A sum of squares for two coupled anharmonic coordinates

(a) A particle in two dimensions has H = −∇² + V with V = x⁴/2 + y⁴ − xy²/4 (ħ²/2m = 1). E₀ is its lowest energy. Enclose E₀ between a sum of squares and a Gaussian.
(b) As in (a), with V = x⁴/2 + 9y⁴ − xy²/4.

Bounds are rounded outwards (lower ones down, upper ones up). Gaps and percentages come from the rounded numbers as printed.

(a) For any real vector field W, H = ΣAᵢ†Aᵢ + U with Aᵢ = ∂ᵢ + Wᵢ and U = V + div W − |W|². So E₀ ≥ min U.

W = (3x/4, 3y/4) has div W = 3/2 and |W|² = 9x²/16 + 9y²/16, so
  U = x⁴/2 + y⁴ − xy²/4 − 9x²/16 − 9y²/16 + 3/2
    = (1/2)(x² − y²/4 − 9/16)² + (31/32)(y² − 53/124)² + (1/4)(xy − y/2)² + y²/16 + 2311/1984
and E₀ ≥ 2311/1984 > 1.16.

W = (2x/3 − 1/12, y) has div W = 5/3 and |W|² = 4x²/9 + y² − x/9 + 1/144, so
  U = x⁴/2 + y⁴ − xy²/4 − 4x²/9 − y² + x/9 + 239/144
    = (1/2)(x² − 89/180)² + (y² − x/8 − 1/2)² + (11/320)(x − 20/99)² + 305573/237600
and E₀ ≥ 305573/237600 > 1.28.

Upper bound. Let ψ² be Gaussian with variances (α, β) and mean (x₀, 0), so that its kinetic energy is 1/(4α) + 1/(4β). Here ⟨V⟩ = x₀⁴/2 + 3x₀²α + 3α²/2 + 3β² − x₀β/4. With α = 2/5, β = 2/5 and x₀ = 0, E₀ ≤ (5/8 + 5/8) + (6/25 + 12/25) = 197/100 = 1.97.

So 1.28 ≤ E₀ ≤ 1.97, a gap of 36% of the zero-point energy (1.90). Numerically (uncertified) E₀ ≈ 1.900. On the same scale the lower bounds 1.16 and 1.28 miss it by 39% and 33%, and the upper by 3.7%.

(b) W = (x, y) has div W = 2 and |W|² = x² + y², so
  U = x⁴/2 + 9y⁴ − xy²/4 − x² − y² + 2
    = (1/2)(x² − y²/4 − 1)² + (287/32)(y² − 24/287)² + (1/4)(xy − y/2)² + 3y²/16 + 825/574
and E₀ ≥ 825/574 > 1.43.

W = (2x/3, 2y) has div W = 8/3 and |W|² = 4x²/9 + 4y², so
  U = x⁴/2 + 9y⁴ − xy²/4 − 4x²/9 − 4y² + 8/3
    = (1/2)(x² − y²/4 − 4/9)² + (287/32)(y² − 628/2583)² + (1/4)(xy − y/2)² + 3y²/16 + 3509/1722
and E₀ ≥ 3509/1722 > 2.03.

Upper bound. Here ⟨V⟩ = x₀⁴/2 + 3x₀²α + 3α²/2 + 27β² − x₀β/4. With α = 1/2, β = 1/6 and x₀ = 0, E₀ ≤ (1/2 + 3/2) + (3/8 + 3/4) = 25/8 < 3.13.

So 2.03 ≤ E₀ ≤ 3.13, a gap of 36% of the zero-point energy. Numerically (uncertified) E₀ ≈ 3.047. On the same scale the lower bounds 1.43 and 2.03 miss it by 53% and 33%, and the upper by 2.7%.